Lower bounds from smaller clusters, for p π⁺ K⁻ μ⁻

Four point charges move in continuous three-dimensional space, with H = Σ pᵢ²/2mᵢ + Σᵢ<ⱼ qᵢqⱼ/rᵢⱼ and ħ = 1. Particles 1 to 4 are p, K⁻, π⁺, μ⁻, with charges +1, −1, +1, −1 and masses 8.88, 4.672, 1.321, 1 in muon masses, so that energies are in muonic hartree. Only Coulomb forces act, and nothing decays. E is the bottom of the spectrum, at zero total momentum. Labels such as 12 name groups of particles. Bound E by splitting H.

Bounds are rounded outwards (lower ones down, upper ones up), with each ν in the sums over pairs rounded down. Gaps, and percentages of them, come from the printed numbers.

If H is split into pieces, E is at least the sum of their ground energies. An attraction −g/r with kinetic energy νk²/2, where the momentum k is conjugate to the separation, has the ground energy −g²/(2ν). An isolated pair has ν = 1/mᵢ + 1/mⱼ:
attracting pairs | g | ν | energy alone
12 | 1 | 1/8.88 + 1/4.672 | −1.531
14 | 1 | 1/8.88 + 1 | −0.4494
23 | 1 | 1/4.672 + 1/1.321 | −0.5149
34 | 1 | 1/1.321 + 1 | −0.2846

Drop the repulsions (13, 24) and divide each particle's kinetic energy equally among its attractions. Rounded down, the pairs get ν₁₂ = 0.1633; ν₁₄ = 0.5563; ν₂₃ = 0.4855; ν₃₄ = 0.8785, so E ≥ −½[1/0.1633 + 1/0.5563 + 1/0.4855 + 1/0.8785] ≥ −5.5597. Better, particle 1 gives all to 12; 2 gives all to 12; 3 gives 0.77 to 23 and 0.23 to 34; 4 gives 0.59 to 14 and 0.41 to 34. Then ν₁₂ = 0.3266; ν₁₄ = 0.59; ν₂₃ = 0.5828; ν₃₄ = 0.5841, and E ≥ −½[1/0.3266 + 1/0.59 + 1/0.5828 + 1/0.5841] ≥ −4.0924.

At zero total momentum p₁ can be eliminated, and any combination Σcₙpₙ with cⱼ − cᵢ = 1 (and c₁ = 0) is conjugate to the separation of i and j. A semidefinite program picks
k₁₂ = p₂ + 0.5p₃ + 0.31p₄, ν₁₂ = 0.315
k₁₄ = 0.05p₂ + 0.22p₃ + p₄, ν₁₄ = 0.769
k₂₃ = −0.1p₂ + 0.9p₃ + 0.19p₄, ν₂₃ = 0.706
k₃₄ = −0.02p₂ − 0.44p₃ + 0.56p₄, ν₃₄ = 0.914
To three decimals, Σνk² is 0.324p₂² + 0.865p₃² + 1.111p₄² + 0.221p₂·p₃ + 0.225p₂·p₄ + 0.227p₃·p₄, and twice the kinetic energy is 0.327p₂² + 0.87p₃² + 1.113p₄² + 0.225p₂·p₃ + 0.225p₂·p₄ + 0.225p₃·p₄. Unrounded, the latter minus the former is positive semidefinite. So E ≥ −½[1/0.315 + 1/0.769 + 1/0.706 + 1/0.914] ≥ −3.4928.

A triple can also keep part of a repulsion. Each takes a positive part of the kinetic form, which fixes its three ν (rounded here, with their shares of the isolated values; the rest of each is spent in triples that lack that pair). Its energy is at least inf (hφ)/φ for its Hamiltonian h and any φ > 0 (Barta). Here log φ is a polynomial of 255 terms in compactified distances, and Bernstein expansions verify the infimum. With optimized shares:
124: potential −0.49/r₁₂ − 0.84/r₁₄ + 0.82/r₂₄, with ν₁₂ = 0.1592 (49%), ν₁₄ = 0.4675 (42%), ν₂₄ = 0.2437 (20%). Its pair 14 alone would have −0.7547, and the triple is above −0.75977.
123: potential −0.51/r₁₂ − 0.84/r₂₃ + 0.83/r₁₃, with ν₁₂ = 0.1674 (51%), ν₂₃ = 0.4529 (47%), ν₁₃ = 0.1429 (16%). Its pair 23 alone would have −0.7790, and the triple is above −0.78475.
234: potential −0.16/r₂₃ − 0.53/r₃₄ + 0.18/r₂₄, with ν₂₃ = 0.3236 (33%), ν₃₄ = 0.9109 (52%), ν₂₄ = 0.1675 (14%). Its pair 34 alone would have −0.1542, and the triple is above −0.15534.
134: potential −0.16/r₁₄ − 0.47/r₃₄ + 0.17/r₁₃, with ν₁₄ = 0.3929 (35%), ν₃₄ = 0.8101 (46%), ν₁₃ = 0.0911 (10%). Its pair 34 alone would have −0.1363, and the triple is above −0.13703.
So E ≥ −0.75977 − 0.78475 − 0.15534 − 0.13703 ≥ −1.8369.

Alternatively, keep all six forces. At each distance R of its nuclei, a hydrogen molecule's electrons lie above the clamped curve W(R), which includes 1/R and is bounded below separately. Let −ε(s) be the resulting lower bound on the nuclear motion sk²/2 + W, so that ε(0) = 1.1746. Let 2 and 4 play the molecule's electrons, with an inverse mass of at least a = 0.214, and keep only the relative motion of 1 and 3, whose inverse masses, rounded down, add up to ν = 0.8696. Scaling gives s = ν/a ≥ 4, and E ≥ −ε/a = −1.0118/0.214 ≥ −4.7281. Better, give a share θ of the whole potential to this molecule, with a = 0.214, and the rest to a second, of opposite charges, in which 1 and 3 play the electrons, with inverse mass b = 0.1126. What is left lets the nuclei vibrate with s = (0.8696 − 2b)/a ≥ 3 and (1.214 − 2a)/b ≥ 6.9. So E ≥ −1.0118θ²/a − 1.0118(1 − θ)²/b, whose maximum, near θ = 0.655, is at least −3.0980. The value ε = 1.0118 isn't set by the well, but is all that is proved about W beyond R = 170.

From above, the separately calculated fragments 12 + 34 give E ≤ −1.8152, which 200 correlated Gaussians don't improve. Relative to that energy:
pieces | E ≥ | gap | seconds
pairs, equal shares | −5.5597 | 206% | –
pairs, tuned shares | −4.0924 | 125% | –
pairs, mixed momenta | −3.4928 | 92% | 0.09
triples | −1.8369 | 1.2% | 140
one hydrogen molecule | −4.7281 | 160% | –
two hydrogen molecules | −3.0980 | 71% | –
Thus −1.8369 ≤ E ≤ −1.8152, from the row for triples. Triples close 99% of the gap that pairs leave.

The rest is uncertified. The triples' own trial energies add up to −1.8243, so up to about 58% of their gap comes from bounding them, and the rest from the splitting. With the repulsions dropped, the best triples would give about −3.41. The last column is the loss, relative to |E|, of the best splitting without that triple and its copies.
triple | loss without it
124 | 18%
123 | 23%
234 | 2.4%
134 | 2.0%